Is Seidl's plan optimal for two particles with a Gaussian repulsion?

On a continuous line, the unit cells from x = 0 to 12 have constant densities ρ = A 0.2, B 0.1, C 0.2, D 0.2, E 0.1, F 0.3, G 0.2, H 0.2, J 0.2, K 0.1, L 0.1, M 0.1. Pairs at distance d repel with w = exp(−d²/36). V is the least mean repulsion of any plan, a joint distribution of the 2 positions with density ρ.

Bounds on V are rounded outwards (lower ones down, upper ones up), and percentages come from the printed numbers. Numbers after “at least” are rounded down, and those after “within” up, as is the constant κ.

With ∫xρ = 11.2 and ∫x²ρ ≈ 82.67, the mean d² of a pair is at most 2(82.67 − 125.44/2) = 39.9, which would need a fixed centre of mass. As w is falling and convex in d², V ≥ 0.330.

The running totals of ρ are 0.2, 0.3, 0.5, 0.7, 0.8, 1.1, 1.3, 1.5, 1.7, 1.8, 1.9, 2. Seidl's plan puts particles where they reach t and t + 1, for t uniform in (0, 1), moving linearly through
t | positions | repulsion, at the unrounded positions
0 | 0, 5.67 | 0.410
0.1 | 0.5, 6 | 0.432
0.2 | 1, 6.5 | 0.432
0.3 | 2, 7 | 0.499
0.5 | 3, 8 | 0.499
0.7 | 4, 9 | 0.499
0.8 | 5, 10 | 0.499
0.9 | 5.33, 11 | 0.410
1 | 5.67, 12 | 0.328
Integrating over t gives V ≤ 0.4636531. The plan would be optimal if w were convex in d, but w is concave below d ≈ 4.24. The tangent at d = 6.73 stays under w down to 0, and using it on that stretch makes w convex and gives V ≥ 0.4396666. The two differ because neighbours come within 5.00.

A plan on cell centres becomes a continuous one, with the same distances, when all particles slide together across their cells. This one gives V ≤ 0.4574:
probability | cells | d | repulsion, rounded
0.2 | AG | 6 | 0.36788
0.1 | BH | 6 | 0.36788
0.1 | CH | 5 | 0.49935
0.1 | CJ | 6 | 0.36788
0.1 | DJ | 5 | 0.49935
0.1 | DK | 6 | 0.36788
0.1 | EL | 6 | 0.36788
0.1 | FF | 0 | 1.00000
0.1 | FM | 6 | 0.36788

For a lower bound, take any plan and round each coordinate up or down at random, independently and without bias, to a mesh of spacing h. That adds a variance of h²/6 on average, so if w″ ≤ κ the repulsion rises by at most κh²/6 for each pair. Here w″ peaks at d² = 54, and κ = 0.0248 suffices. Whatever the plan, each cell's weight goes equally to its ends, giving node occupations m. So for any potential u on the nodes, the rounded plan costs at least the mesh bound, Σmu + min(repulsion − Σu), minimized over all their configurations. For h = 1, with an optimal u rounded:
x = 0, 1, 2, 3, 4, 5, 6, 7, 8, 9, 10, 11, 12: m = 0.1, 0.15, 0.15, 0.2, 0.15, 0.2, 0.25, 0.2, 0.2, 0.15, 0.1, 0.1, 0.05; u = 0.0841, 0.1956, 0.3271, 0.4586, 0.5773, 0.6888, 0.7162, 0.6047, 0.4733, 0.3418, 0.223, 0.1115, 0
Rounded down, Σmu is 0.88226 and the minimum is −0.43255, with particles at 3 and 8.

Finer meshes, with upper bounds from sliding plans across cells of side h (the best of which stands for V in gap/V), give
h | nodes | mesh bound | κh²/6, rounded up | V ≥ | V ≤ | gap/V | time
1 | 13 | 0.4497 | 0.0042 | 0.4455 | 0.4574 | 2.6% | 0.01 s
1/2 | 25 | 0.4505 | 0.0011 | 0.4494 | 0.4530 | 0.80% | 0.01 s
1/4 | 49 | 0.45102 | 0.00026 | 0.45076 | 0.45143 | 0.15% | 0.02 s
1/8 | 97 | 0.451062 | 0.000065 | 0.450997 | 0.451218 | 0.049% | 0.04 s
1/16 | 193 | 0.451096 | 0.000017 | 0.451079 | 0.451125 | 0.010% | 0.1 s
1/32 | 385 | 0.4510980 | 0.0000041 | 0.4510939 | 0.4511077 | 0.0031% | 0.2 s

In the finest mesh plan, particles can coincide, and the centre of mass has variance 2.1, against 3.0 in Seidl's. A particle's mean distance to its nearest neighbour, by its cell, is (uncertified)
cell | A | B | C | D | E | F | G | H | J | K | L | M
Seidl's plan | 5.54 | 5.25 | 5.00 | 5.00 | 5.00 | 5.64 | 5.38 | 5.00 | 5.00 | 5.00 | 5.33 | 6.00
mesh plan | 6.20 | 5.95 | 5.70 | 5.95 | 6.41 | 1.64 | 5.11 | 5.93 | 5.70 | 5.95 | 6.37 | 6.52

The best of these bounds are 0.4510939 ≤ V ≤ 0.4511077, so Seidl's plan is too high by at least 2.7%. Changing the range in w = exp(−d²/s), and taking the better of the mesh h = 1/16 and the bounds from Seidl's plan:
s | V ≥ | V ≤ | Seidl's plan | which is
4 | 0.001273 | 0.001274 | 0.001274 | optimal, as the tangent at d = 2.25 leaves w unchanged at all its distances
12.25 | 0.1071 | 0.1072 | 0.1072 | optimal, as the tangent at d = 3.93 leaves w unchanged at all its distances
90.25 | 0.6972 | 0.6973 | 0.7351 | too high by at least 5.4%
324 | 0.8912 | 0.8913 | 0.9177 | too high by at least 2.9%